Three proposed lower bounds for one electron and charges 3 and 3/4 at R = 0.37

In atomic units and in the continuum, h = −∇²/2 − 3/r₁ − 3/(4r₂), with the centres fixed 0.37 apart. E is its lowest level.
Test these claims.
(a) exp(−3r₁ − 3r₂/4) has the local energy −153/32 − (9/4)·cos θ, with θ the angle at the electron. Where r₁ = r₂ = 0.37, θ = 60°, and the electron is mostly closer, so E ≥ −153/32 − 9/8.
(b) The first atom has at least −9/2, and by Newton's theorem its cloud feels at most (3/4)/0.37 from the other centre, so E ≥ −9/2 − (3/4)/0.37.
(c) Each centre binds the electron by at most its own 1s energy, so E ≥ −9/2 − 9/32.

Final and intermediate bounds are rounded outwards (lower ones down, upper ones up) unless marked otherwise, with their coefficients and those of P rounded in the safe direction. The gap comes from the printed bounds.

1. A bound that holds. Put ξ = (r₁ + r₂)/0.37, η = (r₂ − r₁)/0.37, x = (1 − η)/2 and ψ = (ξ + c)^σ·e^(βη − pξ)P(x), with σ = 1.3875/(2p) − 1. Then hψ/ψ + 2p²/0.37² = (GP/P − f)/(2r₁r₂), where y = 1/(ξ + c),
f = σ[2pc + σ + 1 − 2(p(c² − 1) + cσ)y + (σ − 1)(c² − 1)y²] and GP = x(1 − x)(4(p² − β²)P + 4βP′ − P″) + (1 − 2x)((2β − 0.8325)P − P′).
By Barta's inequality, P > 0 and GP ≥ P·max f prove that h is at least −2p²/R², with R the distance between the centres. P comes from the power series, and a polynomial is nonnegative on [0, 1] if its coefficients' running sums are.
At p = 0.655, σ = 1.3875/1.31 − 1 ≈ 0.059160, and c = 0.97 gives f ≤ 0.1379 − 0.0022y + 0.0033y² ≤ 0.1379 for 0 < y ≤ 1/1.97.
With β = 0.4, P = 1 − 0.171x + 0.138x² has GP − 0.1379P = 0.0006 + 0.0026384x + 0.2484567x² − 0.1001151x³ − 0.1485018x⁴, with running sums 0.0006, 0.0032384, 0.2516951, 0.15158, 0.0030782.
So E ≥ −2·0.655²/0.37² ≥ −6.268.

2. A trial state. Take e^(−0.63ξ)Y with Y = 1 + 0.45η + 0.1η². The volume element is (ξ² − η²)dξ dη. So for charges Z₁ and Z₂ and a decay rate w in ξ, ⟨h⟩ = 2⟨w²(ξ² − 1) + (1 − η²)Y′²/Y² − R(Z₁ + Z₂)ξ − R(Z₁ − Z₂)η⟩/(R²⟨ξ² − η²⟩), with separate averages over ξ and η. The weight e^(−1.26ξ) on ξ > 1 gives ⟨ξ⟩ = 113/63 and ⟨ξ²⟩ = 15269/3969. Also
Y² = 1 + 0.9η + 0.4025η² + 0.09η³ + 0.01η⁴ and (1 − η²)Y′² = 0.2025 + 0.18η − 0.1625η² − 0.18η³ − 0.04η⁴.
The weight Y² has mean 6817/6000 on |η| < 1, and gives ⟨η⟩ = 1908/6817, ⟨η²⟩ = 17441/47719 and ⟨(1 − η²)Y′²/Y²⟩ = 842/6817. So
⟨h⟩ ≈ 2(0.63²·2.8471 + 0.12351 − 1.3875·1.7937 − 0.8325·0.27989)/(0.37²(3.8471 − 0.36549)), and ⟨h⟩ ≤ −6.160.

3. The claims.
(a) comes to −5.907 (rounded down), and is false: the trial state lies at least 0.253 below it. Barta's bound needs the least local energy anywhere, however unlikely the place. On the axis beyond either centre θ = 0, which gives −225/32.
(b) comes to −6.527 (rounded up). That's true, as E ≥ −6.268, but the argument fails. Newton's theorem needs a spherical cloud, and the electron can move towards the other centre.
(c) comes to −4.782 (rounded down), and is false: the trial state lies at least 1.378 below it. Each 1s energy uses the whole kinetic energy, and h has it only once.

Result: −6.268 ≤ E ≤ −6.16. The gap is 1.8% of the trial state's total binding, 6.16.